The order of the low levels of BeLiHe⁷⁺ (line, R = 1.5 bohr)

Two electrons move in the continuum around fixed nuclei: Li, Be and He lie on a line in that order, with spacing R, where R = 1.5. In atomic units Ĥ = h₁ + h₂ + 1/r₁₂, with h = −∇²/2 − 3/r_Li − 4/r_Be − 2/r_He. Energies omit the nuclear repulsion, 8/1.5 + 12/1.5 + 6/3 ≈ 15.333. The point group is C∞v, of whose rotations about the z axis only multiples of 45° are used to sort the states. Levels are numbered 1¹Σ⁺, 2¹Σ⁺, … in each sector. How much of their order can be proved?

Bounds are rounded outwards (lower ones down, upper ones up). Gaps come from the printed numbers.

The states of h below −2.02 are counted by the eigenvalues above 1 of its Birman–Schwinger kernel. Expanding that in 1950 Sturmians, with a bound on the rest, shows that eigenvalue number 27 is at most 0.977, so there are only 26: 10×σ + 5×π + 2×δ + φ. Gaussian orbitals |i⟩ approximate those, and 2×π + 4×σ more allow for correlation. Bounds on their residuals prove h ≥ Σ eᵢ|i⟩⟨i| − 2.02(1 − P), where P projects on all 34. These are the main ones used below, with their radius about the centre of charge, their mean inverse distance from each kind of centre (which shows where they sit) and their e:

orbital | √⟨r²⟩ | ⟨1/r_Li⟩ | ⟨1/r_Be⟩ | ⟨1/r_He⟩ | e
1σ | 0.464 | 0.68 | 3.99 | 0.66 | −11.351
2σ | 1.36 | 2.94 | 0.76 | 0.35 | −7.898
3σ | 1.54 | 0.43 | 0.91 | 1.86 | −5.852
1π | 1.17 | 0.67 | 1.12 | 0.56 | −4.967
4σ | 1.3 | 1.14 | 1.21 | 0.50 | −4.651
5σ | 1.6 | 0.52 | 0.95 | 1.11 | −4.005
2π | 1.7 | 0.79 | 0.70 | 0.53 | −3.743

Without repulsion a configuration has its bare energy, the sum of its e. A state with an electron outside P is only known to lie above −11.351 − 2.02 = −13.371, a ceiling on every bound from these orbitals. Bazley's projection restores part of the repulsion: by Cauchy–Schwarz, 1/r₁₂ is at least the operator that is (Q r₁₂ Q)⁻¹ on a set Q of configurations and 0 elsewhere, so that replacement lowers every level. Here Q holds all 1156 products, and the true Ĥ in the same space gives upper bounds (28 s). Each gap is relative to the level's distance below the one-electron ion at −11.341.

level | leading configuration (uncertified) | its bare energy | lower | upper | gap
1¹Σ⁺ | (1σ)² 97% | −11.351 − 11.351 = −22.702 | −20.589 | −20.349 | 2.7%
1³Σ⁺ | 1σ 2σ over 99% | −11.351 − 7.898 = −19.249 | −18.553 | −18.526 | 0.38%
2¹Σ⁺ | 1σ 2σ 98% | −11.351 − 7.898 = −19.249 | −18.508 | −18.465 | 0.60%
2³Σ⁺ | 1σ 3σ 98% | −11.351 − 5.852 = −17.203 | −16.437 | −16.413 | 0.47%
3¹Σ⁺ | 1σ 3σ 97% | −11.351 − 5.852 = −17.203 | −16.380 | −16.338 | 0.84%
1³Π | 1σ 1π 97% | −11.351 − 4.967 = −16.318 | −15.402 | −15.367 | 0.87%
1¹Π | 1σ 1π 94% | −11.351 − 4.967 = −16.318 | −15.322 | −15.256 | 1.7%
3³Σ⁺ | 1σ 4σ 97% | −11.351 − 4.651 = −16.002 | −15.132 | −15.095 | 0.99%
4¹Σ⁺ | 1σ 4σ 92% | −11.351 − 4.651 = −16.002 | −14.994 | −14.898 | 2.7%
4³Σ⁺ | 1σ 5σ 93% | −11.351 − 4.005 = −15.356 | −14.603 | −14.557 | 1.4%
5¹Σ⁺ | 1σ 5σ 84% | −11.351 − 4.005 = −15.356 | −14.542 | −14.465 | 2.5%
2³Π | 1σ 2π 97% | −11.351 − 3.743 = −15.094 | −14.456 | −14.418 | 1.2%
2¹Π | 1σ 2π 96% | −11.351 − 3.743 = −15.094 | −14.445 | −14.399 | 1.5%

The same calculation puts every other level at −14.297 or above, so exactly 5·1 + 2·2 + 4·3 + 2·6 = 33 states lie lower, counting each level's spin and spatial degeneracy. The proved order is 1¹Σ⁺ < 1³Σ⁺ < 2¹Σ⁺ < 2³Σ⁺ < 3¹Σ⁺ < 1³Π < 1¹Π < 3³Σ⁺ < 4¹Σ⁺ < 4³Σ⁺ < 5¹Σ⁺ < {2³Π, 2¹Π}, with overlapping enclosures in braces.

Separate Temple–Lehmann bounds with correlated Gaussians narrow 1¹Σ⁺ to [−20.3633017, −20.3632586], 1³Σ⁺ to [−18.5274516, −18.5273968] and 1³Π to [−15.37426, −15.37130].

Where one configuration makes up at least half of both a triplet and a singlet of the same symmetry, the best of these enclosures test Hund's rule. The means are those of the pure configuration in each spin:

configuration | levels | ⟨r₁₂⟩ | ⟨1/r₁₂⟩ | singlet − triplet | lower level
1σ 2σ | 1³Σ⁺, 2¹Σ⁺ | 1.52, 1.49 | 0.715, 0.771 | [0.0193968, 0.0624516] | triplet
1σ 3σ | 2³Σ⁺, 3¹Σ⁺ | 1.42, 1.38 | 0.808, 0.913 | [0.033, 0.099] | triplet
1σ 1π | 1³Π, 1¹Π | 1.20, 1.12 | 0.991, 1.16 | [0.04930, 0.11826] | triplet
1σ 4σ | 3³Σ⁺, 4¹Σ⁺ | 1.31, 1.25 | 0.925, 1.17 | [0.101, 0.234] | triplet
1σ 5σ | 4³Σ⁺, 5¹Σ⁺ | 1.51, 1.48 | 0.813, 0.946 | [0.015, 0.138] | triplet
1σ 2π | 2³Π, 2¹Π | 1.69, 1.68 | 0.681, 0.703 | [−0.027, 0.057] | undecided